Can H₉⁸⁺ as a centred octagon hold together at any size?

Nucleus 1 (charge 1) is at (0,0,0); nuclei 2–9 (charge 1) are at height z = 0, a from the z axis, at azimuths 0°, 45°, …, 315°. They are held fixed. An electron in ℝ³, at distances r₁, …, r₉ from them, has H = −½Δ − 1/r₁ − … − 1/r₉ in atomic units. Does its ground energy E(a), plus the nuclear repulsion, ever fall below hydrogen's −0.5? If the charges are multiplied by t, below which t* does some size fall under the scaled atom's −0.5t²?

Bounds are rounded outwards (lower ones down, upper ones up), with coefficients of −1/a² rounded up and sizes after "up to" rounded down. The gap comes from the printed bounds.

The point group D₈h makes the sites within {2–9} equivalent. The repulsion is u/a with u = 8/0.765 + 8/1 + 8/1.41 + 8/1.85 + 4/2, which with exact distances is between 30.4 and 30.5. So H₉⁸⁺ can be bound only where B = a(−0.5 − E) exceeds u.

Large a. For any vector field F, ‖∇ψ + Fψ‖² ≥ 0 shows that E is above the least value of W = potential + ½div F − ½F². Take F radial, of size Z(1 − r²/(0.38a)²), within 0.38a of each nucleus Z, and zero elsewhere. There the other charges Z′, at distances xa, attract by at most Φ/a + Gr/a², with Φ = Σ Z′/x and G = Σ Z′/(x(x − 0.38)). So W ≥ −Z²/2 − Φ/a − Gr/a² + (Z²r²/2 − 2Zr)/(0.38a)². Minimizing over r leaves −Z²/2 − Φ/a − (2 + 0.1444G/Z)²/(0.2888a²). Outside, W is harmonic, and it jumps up on leaving a sphere, so it is no lower. With exact distances and Φ and G rounded up, E is above the least of these:
site 1: Φ = 8/1 ≈ 8 and G = 8/(1×0.62) ≈ 12.91, giving −0.5 − 8/a − 51.8/a²;
site 2: Φ = 2/0.765 + 1/1 + 2/1.41 + 2/1.85 + 1/2 ≈ 6.61 and G = 2/(0.765×0.385) + 1/(1×0.62) + 2/(1.41×1.03) + 2/(1.85×1.47) + 1/(2×1.62) ≈ 10.81, giving −0.5 − 6.61/a − 44/a².

Small a. E rises with a (Lieb–Simon) from the united atom's −40.5, so B ≤ u up to a = 30.4/40 ≥ 0.76. Birman–Schwinger floors carry that on. They keep one shell of Sturmians a site, and overstate the attraction by giving all later shells the next one's strength, 1/2:
E(0.76) ≥ −14 covers a ≤ 30.4/13.5, so up to 2.2.
E(2.2) ≥ −12.6 covers a ≤ 30.4/12.1, so up to 2.5.
From 2.5 on, the large-a formula gives B ≤ 28.8 ≤ 30.4. So no size of this H₉⁸⁺ is bound. It takes 2 steps with one shell (20 ms) and one step with 2 shells (10 ms).

Charges times t, at size a/t, have t² times the energy and t³ times the repulsion, so t* = sup B/u. (Below it the cluster beats one atom and bare nuclei, though it may still break up in other ways.) The floors below use 20 shells. Between rows E rises, and a²E lies above its chord, being a minimum of functions linear in a. That gives a ceiling on B throughout the stretch from the row before. The last column, from Gaussians, is uncertified.
a | E ≥ | B ≤ | B ≤, throughout | B ≈
0.6 | −11.70 | 6.72 | 7.02 | 6.71
1.2 | −6.898 | 7.68 | 7.68 | 7.68
1.8 | −4.949 | 8.01 | 8.01 | 8.01
2.4 | −3.885 | 8.13 | 8.13 | 8.12
3 | −3.217 | 8.16 | 8.16 | 8.14
3.6 | −2.759 | 8.14 | 8.16 | 8.13
4.8 | −2.182 | 8.08 | 8.15 | 8.06
6 | −1.842 | 8.06 | 8.10 | 8.02
7.2 | −1.620 | 8.07 | 8.09 | 8.01
9.6 | −1.349 | 8.16 | 8.21 | 8.00
12 | −1.194 | 8.33 | 8.34 | 8.00
14.4 | −1.099 | 8.63 | 8.63 | 8.00
18 | −1.017 | 9.31 | 9.31 | 8.00
24 | −0.9233 (large-a formula) | 10.16 | 10.17 | 8.00
Beyond 24, the large-a formula gives B ≤ 10.16. At a = 3 a Sturmian trial function has E ≤ −3.213, so B reaches 8.13. The ceiling 10.17 comes from 18 ≤ a ≤ 24, where B is really about 8.00, so most of the slack there is in the floors. So 8.13/30.5 ≤ t* ≤ 10.17/30.4, or t* is in [0.266, 0.335], a gap of 26% of the lower end.